Ising model on the breathing kagome lattice, with J₁, J₂, Y and h

The infinite breathing kagome lattice has sites (0,0), (2,0), (0,2), repeated with periods (5,0) and (0,5), with metric R² = x² + xy + y². Each site has a spin σ = ±1, and H = Σ J σᵢσⱼ + Σ Y σᵢσⱼσₖσₗ − Σ h σᵢ, counting each pair once, with couplings labelled by symmetry class. Y acts on every image of the 4-site cluster (−3,0), (0,0), (2,0), (0,2) (2 per site).

class | R² | example | pairs per site
1 | 4 | (0,0) to (2,0) | 1
2 | 9 | (−3,0) to (0,0) | 1

Bound the ground-state energy per site, E₀, for (J₁, J₂, Y, h) = (3, −1, 1, 8), (3, −1, 1, 1) and (3, 1, 1, 15).

With spatial averages M = ⟨σ⟩, C = ⟨σᵢσⱼ⟩ and U = ⟨σᵢσⱼσₖσₗ⟩, the energy per site is E = J₁C₁ + J₂C₂ + 2YU − hM. An inequality that holds in every state of a small cluster can be averaged over all the cluster's symmetry images. That makes it a linear constraint on these moments in any configuration, periodic or not. Below, a, b, c, … are the values on a cluster's sites, in order, and brackets give the classes of their pairs. Each step adds a constraint that the last optimum violates, and minimizes E again. The steps were picked from a wider search, with the final certificate known.

For (3, −1, 1, 8), E = −8M + 3C₁ − C₂ + 2U. Term by term, E ≥ −14 at the moments (M, C₁, C₂, U) = (1, −1, 1, −1).
On the pair a (0,0), b (2,0) [in class 1], L₁ = ⟨(1−a)(1−b)⟩ = 1 − 2M + C₁ ≥ 0. It was −2 at the last optimum; now linear programming gives E ≥ −8 at (1, 1, 1, −1).
On the 4-site cluster a (−3,0), b (0,0), c (2,0), d (0,2), add these lines, whose means follow the arrows:
  −cd → −C₁
  −ab → −C₂
  abcd → U
Over 2⁴ states the least sum is −1, so L₂ = 1 − C₁ − C₂ + U ≥ 0. It was −2; now E ≥ −6 at (1, 1, −1, −1).
On a (0,−3), b (−3,0), c (0,0), d (2,0), e (0,2), add:
  ab → C₂
  acde + bcde → 2U
Over 2⁵ states the least sum is −1, so L₃ = 1 + C₂ + 2U ≥ 0. It was −2, but (0, −1, 1, −1) still reaches −6.
On the sites of L₂, add:
  a − (b + c + d) → −2M
  bc + bd + cd → 3C₁
  abcd → U
Over 2⁴ states the least sum is −2, so L₄ = 2 − 2M + 3C₁ + U ≥ 0. It was −2; now E ≥ −40/7 at (3/7, −1/7, 3/7, −5/7).
The certificate is E + 40/7 = (27/7)L₁ + (9/7)L₂ + (2/7)L₃ + (1/7)L₄, in which no term is negative. From above, a search of periodic cells suggests σ = −1 only where 2x − y ≡ 0, 3, 14, 19, 20, 28 mod 35 (21-site cell). Per cell 12 of 21 and 6 of 21 pairs are antiparallel, which matches the optimum, so E₀ = −40/7.
Relative to the ordering energy (a uniformly random configuration’s energy minus this one’s), 40/7, the gap went 145%, 40%, 5.0%, 5.0%, 0, and dropping one constraint reopens it to 58% (L₁), 40% (L₂), 5.0% (L₃) or 5.0% (L₄). For general couplings the multipliers are (2J₂ + 5h − 3J₁ − 2Y)/7 on L₁, (8Y + h − 2J₁ − 8J₂)/14 on L₂, (6J₂ + 8Y + h − 2J₁)/14 on L₃ and (6J₁ − 4J₂ + 4Y − 3h)/14 on L₄. Varying h alone, the proof holds for 4 ≤ h ≤ 26/3. Below 4 the structure is beaten by σ = −1 only where x − y ≡ 0 mod 3 (9-site cell), with moments (1/3, −1/3, 1, −1/3).

For (3, −1, 1, 1), E = −M + 3C₁ − C₂ + 2U. With L₁ to L₄, E ≥ −5 at (−1, −1, 1, −1).
On (0,0), (2,0), (0,2) [all pairs in class 1], ⟨(a+b+c)²⟩ = 3 + 6C₁ ≥ 1, as the sum is odd, so L₅ = 1 + 3C₁ ≥ 0. It was −2; now E ≥ −29/9 at (1/9, −1/3, 5/9, −7/9).
On a (5,−3), b (0,0), c (2,0), d (5,0), e (7,0), f (0,2), g (5,2), k (0,5), add:
  5bc + 3(bf + de + dg + eg) + cf → 18C₁
  2ad + ac − cd − 2fk → 0, in class 2
  6gk − ab − 2ae − 3cg → 0, in a further class 3, with R² = 19
  2ag + af + ce − 2(bd + bk) → 0, in a further class 4, with R² = 25
  6dk − 6fg → 0, in a further class 4′, with R² = 25
  6ek − 2ef − 4bg → 0, in a further class 5, with R² = 39
  6(bcdf + bcfk) + 5abcf + 4adeg + 3cdeg → 24U
Over 2⁸ states the least sum is −22, so L₆ = 11 + 9C₁ + 12U ≥ 0. It was −4/3; now E ≥ −19/6 at (1/6, −1/3, 2/3, −2/3).
The certificate is E + 19/6 = L₂ + (1/2)L₄ + (17/24)L₅ + (1/24)L₆. Take σ = −1 only at (0,−3), (5,−3), (−8,0), (−3,0), (0,0), (5,0), (12,0), (15,0), (−5,2), (0,2), (−8,5), (−5,5), (−3,5), (0,5), (5,7), with periods (10,10), (−10,20) (36-site cell). Per cell 24 of 36 and 6 of 36 pairs are antiparallel, which matches the optimum, so E₀ = −19/6.
Relative to the ordering energy, 19/6, the gap went 58%, 1.8%, 0, and dropping one constraint reopens it to 11% (L₂), 5.3% (L₄), 18% (L₅) or 1.8% (L₆). The simpler choice of σ = −1 only where x − y ≡ 0 mod 3 (9-site cell) has moments (1/3, −1/3, 1, −1/3), so the certificate's nonzero term is L₆ = 4, and it lies (1/24)·4 = 1/6 above the lower bound.

For (3, 1, 1, 15), E = −15M + 3C₁ + C₂ + 2U. With L₁ to L₆, E ≥ −13 at (1, 1, −1, 0).
On (−3,0), (0,0) [in class 2], L₇ = ⟨(1−a)(1−b)⟩ = 1 − 2M + C₂ ≥ 0. It was −2; now E ≥ −47/5 at (3/5, 1/5, 1/5, −3/5).
On a (0,−5), b (2,−5), c (0,−3), d (5,−3), e (−5,0), f (−3,0), g (0,0), k (2,0), l (−5,2), m (0,2), add:
  −2(a + b + e + k + l + m) → −12M
  −6(ab + km) → −12C₁
  3cf − 3cg → 0, in class 2
  6bd + 3af − 3bg − 6dg → 0, in class 3
  3ag − 3bf → 0, in class 4
  ak + al + be + bm + em + kl − 6ad → 0, in class 5
  7(cgkm + fgkm) + 6dgkm + 4(abcf + abcg) + cefl + efgl → 30U
Over 2¹⁰ states the least sum is −26, so L₈ = 13 − 6M − 6C₁ + 15U ≥ 0. It was −4/5; now E ≥ −197/21 at (13/21, 5/21, 5/21, −11/21).
The certificate is E + 197/21 = (67/14)L₁ + (23/14)L₂ + (37/14)L₇ + (1/42)L₈. Take σ = −1 only at (7,−5), (0,0), (7,0), (7,5), (0,7), with periods (15,0), (0,15) (27-site cell). Per cell 10 of 27 and 10 of 27 pairs are antiparallel, and the moments are (17/27, 7/27, 7/27, −13/27), so −197/21 ≤ E₀ ≤ −253/27. The gap, (1/42)·(4/9) = 2/189, comes from L₈ = 4/9. The search did not close it.
Relative to the ordering energy, 253/27, the gap went 39%, 0.32%, 0.11%, and dropping one constraint widens it to 49% (L₁), 19% (L₂), 39% (L₇) or 0.32% (L₈). The simpler choice of σ = −1 only where y ≡ 2 mod 10 (6-site cell) has moments (2/3, 1/3, 1/3, −1/3), so the certificate's nonzero term is L₈ = 2, and it lies (1/42)·2 = 1/21 above the lower bound.

The searches whose results were kept took 0.5 s.